Ground state of 12 particles with the Riesz repulsion 1/r² on a cone

12 identical classical particles lie on the cone z = 0.5ρ, ρ ≤ 1 (ρ is the distance from the z axis). Each of the 66 pairs adds v = 1/r², with r the straight-line distance. Enclose the lowest energy E₀ over all configurations.

Bounds, including the cost of any other n, are rounded outwards (lower ones down, upper ones up) after allowing for numerical error, which can move even a round value. Gaps come from the printed bounds.

The tangent in r² at r = 1.48 gives v ≥ 0.91307 − 0.20843r² (rounded outwards). All points lie in a ball of squared radius 1, so Σ_pairs r² ≤ 144, and E₀ ≥ 30.2. A regular 12-gon at ρ = 1 has the distances 0.518, 1, 1.414, 1.732, 1.932, 2. Unrounded, they give v = 3.7321, 1.0000, 0.50000, 0.33333, 0.26795, 0.25000, so E₀ ≤ 71.51.

The best of 600 numerical descents (point group C2v), with its particles grouped by place on the meridian, and with distances and energies from the unrounded positions:
particles | ρ | z | azimuths φ (°) | nearest r | Σv within
2 | 0.315 | 0.158 | 162 342 | 0.631 | 2.51371
10 | 1 | 0.5 | 0 36 72 107 143 180 216 252 287 323 | 0.61 to 0.62 | 41.26445
Pairs between rows add 19.19485. The total, verified and rounded up, gives E₀ ≤ 62.974.

Let K(x, x′) = Σ_m K_m(s, s′) cos m(φ − φ′), s being the place on the meridian. If each K_m is a positive semidefinite form in a few functions of s, then Σ_ij K, with i = j included, is a sum of squares. Subtracting it and sharing the one-body terms among the pairs gives E₀ ≥ 66 min [v − 2K(x, x′) + W(x) + W(x′)] with W = −K(x, x)/11. With functions adapted to the trial configuration above, a semidefinite program picks K at sampled positions, and the minimum is then bounded rigorously on small cells that cover all positions. Its dual, the relaxed optimum, is a pair distribution that no configuration need have. The table gives its (uncertified) particle count and mean z in zones cut midway between the rows above. Gaps are relative to 12a|v′(a)| = 63.5, with a = 0.615 the median nearest distance.
functions for m = 0, 1, … | relaxed optimum | lower bound | gap | seconds
3 1 1 1 | 1.01 at 0.06, 10.99 at 0.5 | 49.5 | 21% | 5.8
4 2 2 1 1 | 1 at ≈0, 11 at 0.5 | 55.01 | 13% | 6.1
5 3 3 2 2 1 1 1 | 1.76 at 0.13, 10.24 at 0.5 | 62.655 | 0.50% | 7.9
7 5 4 4 3 3 2 2 1 1 1 1 | 2 at 0.16, 10 at 0.5 | 62.951 | 0.036% | 7.1
9 7 6 6 5 5 4 4 3 3 2 2 2 1 1 1 1 | 2 at 0.16, 10 at 0.5 | 62.951 | 0.036% | 9.1

A harmonic costs nothing on a thin ring where its own sum vanishes. On the trial's largest row, the unrounded angles give Σ_ij cos m(φ − φ′) = 0, 0.01, 0, 0.0003, 0, 0.0009, 0, 0.14, 0, 99.55, 0 for m = 1 to 11. Of the best kernel's gap of 0.023 (with shares from unrounded values), 37% is the trial's Σ_ij K, led by m = 2 (26%) and m = 8 (10%). Passing from sampled positions to whole cells loses 39%, and the rest is pairs above the minimum.

The number n of particles with z < 0.328125 is 2 in the trial and 2 in the best kernel's relaxed optimum. Once n is fixed, pairs with two, one or no particles there can have separate minima. For n = 2 a new kernel gives 1 × 0.454511 + 20 × 1.00422 + 45 × 0.942534 ≥ 62.952. One more kernel is made for n = 0 to 1 together and one for n = 3 to 12 together (24 s in all), and each n takes the best bound from any kernel, the earlier ones included:
n | E, at least
0 | 69.217
1 | 63.783
2 | 62.952
3 | 64.269
4 | 66.554
5 to 12 | 68.969
Every ground state thus has n = 2, and any other n costs at least 0.8 more. In all, 62.952 ≤ E₀ ≤ 62.974, a gap of 0.035% against the tangent's 52%.